8 to 79 fermions held together by a power-law potential in two dimensions

N identical fermions move in the two-dimensional continuum at zero total momentum, with H = Σpᵢ²/2m + Σv(rᵢⱼ) over all pairs and v(r) = r^(3/2). Units are ħ = m = 1. They have four spin states. Bound the bottom E of the spectrum when these hold 2 + 2 + 2 + 2, 5 + 5 + 5 + 4, 6 + 6 + 5 + 5 or 20 + 20 + 20 + 19 particles.

Bounds are rounded outwards (lower ones down, upper ones up), with each boson energy in the summary rounded up. Gaps come from the printed numbers.

Pairs. At zero total momentum H is the sum over pairs of ap² + v with a = 2/N (Hall–Post), so an even pair is above that operator's lowest even level, and an odd pair above its lowest odd one. Even pairs outnumber odd ones by at most Σ(column − row) over the Young diagram whose columns are the spin populations.
Stars. H is also half the sum, over each choice of a central particle, of the others moving independently around it in ap² + v with a = 1/(N − 1) (Lévy-Leblond). They must fill its levels by Pauli's rule. Let Fₙ be the sum of the lowest n states; labels such as 1p count the levels within a partial wave. A spin state with n particles then contributes [(N − n)Fₙ + nFₙ₋₁]/2.
Upper bounds come from determinants of oscillator orbitals, the lowest being exp(−r²/2s), filled in the order x, y, xx, xy, …. With Q quanta, their internal kinetic energy is (Q + (N − 1))/2s, and their potential energy is a sum of Talmi integrals Iₖ, the means of v in the densities r²ᵏ exp(−r²/2s). As v is concave in r², any tangent α + λr² lies above it, and that solvable problem bounds E from the same side (envelope theory).

N = 2 + 2 + 2 + 2. At a = 1/4 the even and odd levels are at least 1.040 and 1.928. The diagram gives 8, so at least 10 of the 28 pairs are odd, and E ≥ 18 × 1.040 + 10 × 1.928 ≥ 38.00. At a = 1/7 the lowest states are at or above 0.818 (1s) and 1.517 (1p ×2), so E ≥ 12 F₂ + 4 F₁ = 12 × 2.335 + 4 × 0.818 ≥ 31.29. The determinant has Q = 4 and ⟨H⟩ = 5.5/s + (33/2)I₀ + 7I₁ + (9/2)I₂. At s = 0.298, I₀, I₁, … ≈ 0.623419, 1.09098, 1.50010, so ⟨H⟩ ≈ 18.4564 + 24.6737 and E ≤ 43.14. The tangent at r = 0.946 has α ≈ 0.2300 and λ ≈ 0.7711, so E ≤ 28α + 11√(16λ) ≤ 45.08.

N = 5 + 5 + 5 + 4. At a = 2/19 the even and odd levels are at least 0.718 and 1.331. The diagram gives −9, so at least 90 of the 171 pairs are odd, and E ≥ 81 × 0.718 + 90 × 1.331 ≥ 177.9. At a = 1/18 the lowest states are at or above 0.546 (1s), 1.012 (1p ×2), 1.414 (2s) and 1.444 (1d ×2), so E ≥ 21 F₅ + 15 F₄ + 2 F₃ = 21 × 5.428 + 15 × 3.984 + 2 × 2.570 ≥ 178.8. The determinant has Q = 22 and ⟨H⟩ = 20/s + (117/2)I₀ + (131/2)I₁ + (53/4)I₂ + 18I₃ + (63/4)I₄. At s = 0.19, I₀, I₁, … ≈ 0.4448, 0.7784, 1.070, 1.338, 1.589, so ⟨H⟩ ≈ 105.3 + 140.3 and E ≤ 245.6. The tangent at r = 0.9 has α ≈ 0.2135 and λ ≈ 0.7906, so E ≤ 171α + 40√(38λ) ≤ 255.8.

N = 6 + 6 + 5 + 5. At a = 1/11 the even and odd levels are at least 0.674 and 1.250. The diagram gives −19, so at least 125 of the 231 pairs are odd, and E ≥ 106 × 0.674 + 125 × 1.250 ≥ 227.6. At a = 1/21 the lowest states are at or above 0.511 (1s), 0.947 (1p ×2), 1.324 (2s) and 1.352 (1d ×2), so E ≥ 16 F₆ + 23 F₅ + 5 F₄ = 16 × 6.433 + 23 × 5.081 + 5 × 3.729 ≥ 238.4. The determinant has Q = 28 and ⟨H⟩ = 24.5/s + (4649/64)I₀ + (1455/16)I₁ + (299/32)I₂ + (543/16)I₃ + (1545/64)I₄. At s = 0.176, I₀, I₁, … ≈ 0.4200, 0.7350, 1.011, 1.263, 1.500, so ⟨H⟩ ≈ 139.2 + 185.9 and E ≤ 325.1. The tangent at r = 0.889 has α ≈ 0.2096 and λ ≈ 0.7954, so E ≤ 231α + 49√(44λ) ≤ 338.3.

N = 20 + 20 + 20 + 19. At a = 2/79 the even and odd levels are at least 0.3898 and 0.7227. The diagram gives −624, so on average at least 1852.5 of the 3081 pairs are odd, and E ≥ 1228.5 × 0.3898 + 1852.5 × 0.7227 ≥ 1817. At a = 1/78 the lowest states are at or above 0.2912 (1s), 0.5399 (1p ×2), 0.7546 (2s), 0.7707 (1d ×2), 0.9707 (2p ×2), 0.9905 (1f ×2), 1.1707 (3s), 1.1812 (2d ×2), 1.2025 (1g ×2), 1.3718 (3p ×2), 1.3865 (2f ×2) and 1.4084 (1h ×2), so E ≥ 88.5 F₂₀ + 60 F₁₉ + 9.5 F₁₈ = 88.5 × 20.4525 + 60 × 19.0441 + 9.5 × 17.6576 ≥ 3120. The determinant has Q = 255 and ⟨H⟩ ≈ 166.5/s + 14342 s^(3/4). At s = 0.0924, ⟨H⟩ ≈ 1802 + 2404 and E ≤ 4206. The tangent at r = 0.869 has α ≈ 0.2025 and λ ≈ 0.8045, so E ≤ 3081α + 333√(158λ) ≤ 4379.

Summary. The first bound puts every pair in the even level. The gap is between the best lower bound and the upper one, relative to the trial state's kinetic energy.
N | no Pauli rule | parity | stars | upper bound | gap
2 + 2 + 2 + 2 | 29.12 | 38.00 | 31.29 | 43.14 | 28% (parity)
5 + 5 + 5 + 4 | 122.7 | 177.9 | 178.8 | 245.6 | 63% (stars)
6 + 6 + 5 + 5 | 155.6 | 227.6 | 238.4 | 325.1 | 62% (stars)
20 + 20 + 20 + 19 | 1200 | 1817 | 3120 | 4206 | 60% (stars)
Subtracting the energy of a Gaussian state of as many bosons proves that antisymmetry costs at least 38.00 − 29.16 = 8.84 for N = 8, 178.8 − 123.0 = 55.8 for N = 19, 238.4 − 156.0 = 82.4 for N = 22 and 3120 − 1203 = 1917 for N = 79.